Bounds on the lowest ²A₁ and ⁴B₂ levels of HeH₃²⁺ (triangle with a tail, R = 1.5 bohr)

Three electrons move in the continuum around fixed nuclei: H(1), H(2) and He form an equilateral triangle of side R, and H(3) is a distance R beyond He, on the line from the triangle's centre, where R = 1.5. In atomic units Ĥ = h₁ + h₂ + h₃ + 1/r₁₂ + 1/r₁₃ + 1/r₂₃, with h = −∇²/2 − 1/r_H(1) − 1/r_H(2) − 2/r_He − 1/r_H(3). Energies omit the nuclear repulsion, 1/1.5 + 3·2/1.5 + 2·1/2.898 ≈ 5.357. The point group is C2v, with H(1) at (0, 0.75, −1.08), H(2) at (0, −0.75, −1.08), He at (0, 0, 0.22) and H(3) at (0, 0, 1.72). In each of the sectors ²A₁ (totally symmetric) and ⁴B₂ (transforming like y), the levels are E₀ ≤ E₁ ≤ …, with each multiplet counted once. Enclose E₀.

Bounds are rounded outwards (lower ones and ρ down, upper ones up). Percentage gaps come from the printed numbers.

The simplest bound unites the centres. With the hydrogen-like g_A = −∇²/2 − 5/r_A, h = (1/5)g_H(1) + (1/5)g_H(2) + (2/5)g_He + (1/5)g_H(3), so dropping the repulsion and filling each g's shells gives at least −28.125 for doublets (1s² 2s) and −18.75 for quartets (1s 2s 2p). The states of h below −0.58 are counted by the eigenvalues above 1 of its Birman–Schwinger kernel. Expanding that in 2024 Sturmians, with a bound on the rest, shows that eigenvalue number 31 is at most 0.965, so there are only 30: 13×a₁ + 7×b₂ + 7×b₁ + 3×a₂. Gaussian orbitals |i⟩ approximate those, and b₂ + 3×a₁ + 2×b₁ more allow for correlation. Bounds on their residuals prove h ≥ Σ eᵢ|i⟩⟨i| − 0.58(1 − P), where P projects on all 36. These are the main ones used below, with their radius about the centre of charge, their mean inverse distance from each kind of centre (which shows where they sit) and their e:

orbital | √⟨r²⟩ | ⟨1/r_H(1)⟩ | ⟨1/r_He⟩ | ⟨1/r_H(3)⟩ | e
1a₁ | 0.867 | 0.72 | 1.98 | 0.64 | −4.026
2a₁ | 1.56 | 0.92 | 0.82 | 0.62 | −2.620
1b₂ | 1.67 | 0.83 | 0.71 | 0.42 | −2.174
3a₁ | 2.03 | 0.49 | 0.85 | 1.03 | −2.024
1b₁ | 1.8 | 0.56 | 0.73 | 0.48 | −1.934
2b₂ | 2.3 | 0.57 | 0.55 | 0.52 | −1.443
4a₁ | 2.4 | 0.48 | 0.52 | 0.51 | −1.424
5a₁ | 3.1 | 0.48 | 0.45 | 0.33 | −1.221
1a₂ | 2.7 | 0.42 | 0.44 | 0.35 | −1.167
3b₂ | 3.5 | 0.38 | 0.40 | 0.29 | −1.072

Without repulsion a configuration has its bare energy, the sum of its e. Bazley's projection restores part of the repulsion: by Cauchy–Schwarz, 1/r₁₂ is at least the operator that is (Q r₁₂ Q)⁻¹ on a set Q of orbital pairs and 0 elsewhere. One use of it is to split Ĥ into pairs, as half the sum of hᵢ + hⱼ + 2/rᵢⱼ. Each term is then above −5.509 (³A₁) as a triplet and −6.132 (¹A₁) as a singlet. That gives (3/4)(−5.509 − 6.132) ≥ −8.731 for doublets, which have on average 3/2 pairs of each kind, and (3/2)(−5.509) ≥ −8.264 for quartets, whose three pairs are all triplets. With the three projected repulsions kept together, a state with an electron outside P is only known to lie above the other two electrons' bound plus that electron's −0.58. That is a ceiling on the bounds, at −7.014 − 0.58 = −7.594 for doublets and −6.059 − 0.58 = −6.639 for quartets. With all pairs in Q, the sectors with the lowest bounds are:

sector | lowest configuration | bare | configurations | E₀ ≥
²A₁ | (1a₁)² 2a₁ | −4.026 − 4.026 − 2.620 = −10.672 | 4256 | −8.432
²B₂ | (1a₁)² 1b₂ | −4.026 − 4.026 − 2.174 = −10.226 | 3800 | −8.065
²B₁ | (1a₁)² 1b₁ | −4.026 − 4.026 − 1.934 = −9.986 | 3969 | −7.863
²A₂ | (1a₁)² 1a₂ | −4.026 − 4.026 − 1.167 = −9.219 | 3515 | ceiling
⁴B₂ | 1a₁ 2a₁ 1b₂ | −4.026 − 2.620 − 2.174 = −8.820 | 1760 | −7.200
⁴A₁ | 1a₁ 2a₁ 3a₁ | −4.026 − 2.620 − 2.024 = −8.670 | 1848 | −7.179
⁴B₁ | 1a₁ 2a₁ 1b₁ | −4.026 − 2.620 − 1.934 = −8.580 | 1827 | −6.987
⁴A₂ | 1a₁ 1b₂ 1b₁ | −4.026 − 2.174 − 1.934 = −8.134 | 1705 | ceiling

The next bare energies in ²A₁ are (1a₁)² 3a₁ at −10.076, (1a₁)² 4a₁ at −9.476 and (1a₁)² 5a₁ at −9.273. The next bare energies in ⁴B₂ are 1a₁ 1b₂ 3a₁ at −8.224, 1a₁ 2a₁ 2b₂ at −8.089 and 1a₁ 2a₁ 3b₂ at −7.718. With Q limited to pairs of the lowest orbitals (33 s in all), the ceiling and the first two levels' bounds are:

orbitals | ²A₁ ceiling | E₀ ≥ | E₁ ≥ | ⁴B₂ ceiling | E₀ ≥ | E₁ ≥
2 | −7.703 | −9.148 | −8.590 | −6.781 | −8.281 | −8.226
3 | −7.698 | −9.143 | −8.584 | −6.686 | −7.693 | −7.550
4 | −7.664 | −8.549 | −8.509 | −6.672 | −7.536 | −7.266
6 | −7.661 | −8.542 | −8.506 | −6.671 | −7.259 | −7.164
9 | −7.655 | −8.520 | −8.251 | −6.660 | −7.242 | −7.153
13 | −7.651 | −8.514 | −8.079 | −6.659 | −7.231 | −6.931
30 | −7.639 | −8.496 | −8.059 | −6.653 | −7.220 | −6.784
33 | −7.633 | −8.483 | −8.050 | −6.650 | −7.212 | −6.777
36 | −7.594 | −8.432 | −7.990 | −6.639 | −7.200 | −6.761

For a normalized ψ of K symmetrized correlated Gaussians, λ = ⟨Ĥ⟩ is an upper bound and r = (Ĥ − λ)ψ is the residual. If λ < ρ ≤ E₁, then (Ĥ − E₀)(Ĥ − ρ) ≥ 0, which gives Temple's E₀ ≥ λ − ‖r‖²/(ρ − λ). Even with half its kinetic energy, h is certified to stay above −6.4. So with T the electrons' kinetic energy and any s > 0, Ĥ + c ≥ (T + s)/2 for c = 19.2 + s/2. Dividing the product by Ĥ + c discounts the residual's short wavelengths, and gives the weighted bound E₀ ≥ λ − μ(ρ + c)/(ρ − λ) for a certified μ ≥ 2⟨r|(T + s)⁻¹|r⟩. Both norms are rounded up far enough to cover the rounding of λ.

²A₁ has ρ = −7.99, s = 5 and c = 21.7:

K | λ | ‖r‖² | μ | Temple's bound | weighted bound | seconds
4 | −8.142 | 6.91 | 0.201 | −53.7 | −26.272 | 0.2
8 | −8.243 | 5.21 | 0.124 | −28.9 | −14.963 | 0.4
16 | −8.295 | 4.07 | 0.0635 | −21.7 | −11.150 | 0.9
32 | −8.322 | 2.78 | 0.0237 | −16.70 | −9.301 | 3.2
64 | −8.332 | 1.72 | 0.00833 | −13.37 | −8.666 | 12
128 | −8.3357 | 0.969 | 0.00221 | −11.14 | −8.4234 | 48
256 | −8.3366 | 0.464 | 0.000534 | −9.68 | −8.3578 | 240

In the last row ρ − λ = 0.3466, so the weighted bound subtracts 0.000534·13.71/0.3466 ≤ 0.0212.

⁴B₂ has ρ = −6.761, s = 5 and c = 21.7:

K | λ | ‖r‖² | μ | Temple's bound | weighted bound | seconds
4 | −6.978 | 5.09 | 0.180 | −30.5 | −19.370 | 0.3
8 | −7.083 | 3.95 | 0.102 | −19.4 | −11.816 | 0.6
16 | −7.128 | 2.73 | 0.0457 | −14.57 | −8.989 | 1.7
32 | −7.148 | 1.80 | 0.0179 | −11.80 | −7.839 | 5.8
64 | −7.156 | 1.31 | 0.00622 | −10.48 | −7.392 | 16
128 | −7.1592 | 0.724 | 0.00172 | −8.98 | −7.2238 | 64
256 | −7.1599 | 0.368 | 0.000442 | −8.083 | −7.1765 | 240

In the last row ρ − λ = 0.3989, so the weighted bound subtracts 0.000442·14.939/0.3989 ≤ 0.0166.

Here are the lower bounds together. In brackets is each one's gap to the best upper bound, relative to the ionization energy (the ion's ground energy, from a separate trial function, less this level's upper bound: −6.946 + 8.336 = 1.390 for ²A₁) and the mean electron repulsion (1.533 for ⁴B₂).

method | ²A₁ | ⁴B₂
united centres | −28.125 (1424%) | −18.75 (756%)
bare | −10.672 (168%) | −8.820 (108%)
pairs | −8.731 (28%) | −8.264 (72%)
Bazley, 36 orbitals | −8.432 (6.9%) | −7.200 (2.6%)
Temple | −9.68 (97%) | −8.083 (60%)
weighted | −8.3578 (1.5%) | −7.1765 (1.1%)
E₀ ∈ | [−8.3578, −8.3366] | [−7.1765, −7.1599]

⁴B₂ − ²A₁ is in [1.1601, 1.1979], and the first row whose bound on ⁴B₂ proves that order is "pairs". Adding at least 5.356 for the centres puts ²A₁ above −3.002, at least 0.345 above separated ground-state He + H + H⁺ + H⁺ (at most −(2 − 5/16)² − 1/2 ≤ −3.347, by a screened 1s² trial function). Adding at least 5.356 for the centres puts ⁴B₂ above −1.821, at least 1.179 above separated ground-state He⁺ + H + H + H⁺ (−2 − 1/2 − 1/2 = −3). The lowest doublet is ²A₁, as the same methods give ²B₂ ≥ −8.065, ²B₁ ≥ −7.863 and at least −7.594 in every other sector. With only ⁴A₁ ≥ −7.179 from Bazley's projection, this does not prove ⁴B₂ to be the lowest quartet. The last trial functions have these means, which are not bounds (Σ runs over the electrons or their pairs, and equivalent centres are averaged):

state | kinetic energy | r₁₂ | Σ1/rᵢⱼ | Σ1/r_H(1) | Σ1/r_He | Σ1/r_H(3)
²A₁ | 4.065 | 1.89 | 2.067 | 2.248 | 4.003 | 1.967
⁴B₂ | 3.989 | 2.27 | 1.533 | 2.304 | 3.177 | 1.720